Temple's bound by hand for the lowest S level of charges −2, −3, +13 with masses 4, 1, ∞

Particles 1, 2 and 3 have charges −2, −3, +13 and masses 4, 1, ∞, and move in continuous space. With ħ = 1,
H = p₁²/8 + p₂²/2 − 26/r₁ − 39/r₂ + 6/r₁₂,
where r₁ and r₂ are measured from particle 3.
The S sector has L = 0 and even parity. Its continuum starts at E∞ = −1352, the 1s energy of the pair (1, 3). Enclose its lowest level E₁ with a single exponential, relative to the binding energy B = E∞ − E₁.

Bounds are rounded outwards (lower ones down, upper ones up). Gaps and the final percentages come from the printed numbers.

The next level. Removing the positive term 6/r₁₂ lowers the first levels to −2112.5 (1s1s) and −1542.1… (1s2s), so, rounding down, E₂ ≥ −1543. With no level in between, (H − E₁)(H + 1543) ≥ 0, which is Temple's E₁ ≥ ⟨H⟩ − σ²/(−1543 − ⟨H⟩) for a state with ⟨H⟩ < −1543 and variance σ².

An uncorrelated function. Take φ = exp(−103.5r₁ − 36.5r₂), with θᵢ the angle at particle i:
Hφ/φ ≈ −2005.156 − 0.125/r₁ − 2.5/r₂ + 6/r₁₂.
Here ⟨1/r₁⟩ = 103.5, ⟨1/r₂⟩ = 36.5 and ⟨1/r₁₂⟩ ≈ 32.185, so ⟨H⟩ ≈ −2005.156 − 12.938 − 91.250 + 193.110 = −1916.234, which rounds up to −1916.23. Also ⟨1/r₁₂²⟩ ≈ 1849.6, ⟨1/r₁²⟩ = 21424.5, ⟨1/(r₁r₁₂)⟩ ≈ 3521.0, ⟨1/r₂²⟩ = 2664.5 and ⟨1/(r₂r₁₂)⟩ ≈ 1713.0. The covariances of 1/r₁, 1/r₂ and 1/r₁₂ are
[10710, 0, 189.9; 0, 1332, 538.2; 189.9, 538.2, 813.7].
Weighted by the coefficients in Hφ/φ, the diagonal gives 167 + 8325 + 29293 and the cross terms −16431, so σ² ≈ 21350. Subtracting 21350/373.23 gives −1973.5 ≤ E₁ ≤ −1916.23.

A correlated function. Take φ = exp(−104r₁ − 38.5r₂ + 3.5r₁₂):
Hφ/φ ≈ −2100.781 − 0.5/r₂ + 1.625/r₁₂ + 91 cos θ₁ + 134.75 cos θ₂.
Here ⟨1/r₂⟩ ≈ 35.390, ⟨1/r₁₂⟩ ≈ 30.710, ⟨cos θ₁⟩ ≈ 0.32894 and ⟨cos θ₂⟩ = 52754/59369, so ⟨H⟩ ≈ −2100.781 − 17.695 + 49.904 + 29.934 + 119.736 = −1918.902, which rounds up to −1918.90. The covariances of 1/r₂, 1/r₁₂, cos θ₁ and cos θ₂ are
[1280.6, 508.86, 4.8929, −4.0205; 508.86, 728.32, −1.0327, −2.7896; 4.8929, −1.0327, 0.29955, −0.026823; −4.0205, −2.7896, −0.026823, 0.051614].
Weighted by the coefficients in Hφ/φ, the diagonal gives 320 + 1923 + 2481 + 937 and the cross terms −2915, so σ² ≈ 2746. Subtracting 2746/375.9 gives −1926.21 ≤ E₁ ≤ −1918.90.

For scale, a separate calculation with 91 Hylleraas terms gives −1919.8058 ≤ E₁ ≤ −1919.8035, whose upper end gives B ≈ 568. These are several choices of exp(−αr₁ − βr₂ + γr₁₂), some tuned on a coarse grid:
choice | α, β, γ | E₁ ≤ | σ² | E₁ ≥ | gap/B
hydrogenic | 104, 39, 0 | −1908.56 | 32350 | −1997.1 | 0.16
tuned for ⟨H⟩ at γ = 0 | 103, 34.5, 0 | −1918.04 | 24130 | −1982.4 | 0.11
tuned for Temple at γ = 0 | 103.5, 36.5, 0 | −1916.23 | 21350 | −1973.5 | 0.10
tuned for ⟨H⟩ | 103.5, 36.5, 2.2 | −1919.36 | 6603 | −1937.0 | 0.031
tuned for Temple | 104, 38.5, 3.5 | −1918.90 | 2746 | −1926.21 | 0.013
exact cusps | 104, 39, 4.8 | −1918.2007 | 5181.3 | −1932.02 | 0.024

One more term, ψ = (1 + t f) exp(−104r₁ − 38.5r₂ + 3.5r₁₂), with t chosen for the lower bound:
f | t | E₁ ≤ | σ² | E₁ ≥ | gap/B
r₁₂² | −10 | −1918.01 | 2535.1 | −1924.78 | 0.012
r₁r₂ cos θ₃ | 37 | −1919.366 | 1353 | −1922.97 | 0.0063
(r₁ − r₂)² | 3.6 | −1919.06 | 2597 | −1925.97 | 0.012
r₂² | 11 | −1919.125 | 2541 | −1925.89 | 0.012
The table leaves out f = r₁₂, r₁r₂, r₁, r₂ and (r₁₂ − r₂), each of which removes under 3% of the lower bound's error. For f = r₁r₂ cos θ₃, in Lehmann's form, E₁ ≥ −1543 + ‖(H + 1543)ψ‖²/⟨ψ|H + 1543|ψ⟩ ≈ −1543 − (144050 − 61.452t + 0.73421t²)/(375.90 + 0.0098123t − 3.5842e-4t²), which at t = 37 is at least −1922.97.

Measured from −1919.8035, that function's upper bound is 0.077% of B higher and its lower bound 0.56% lower, against 34% without repulsion.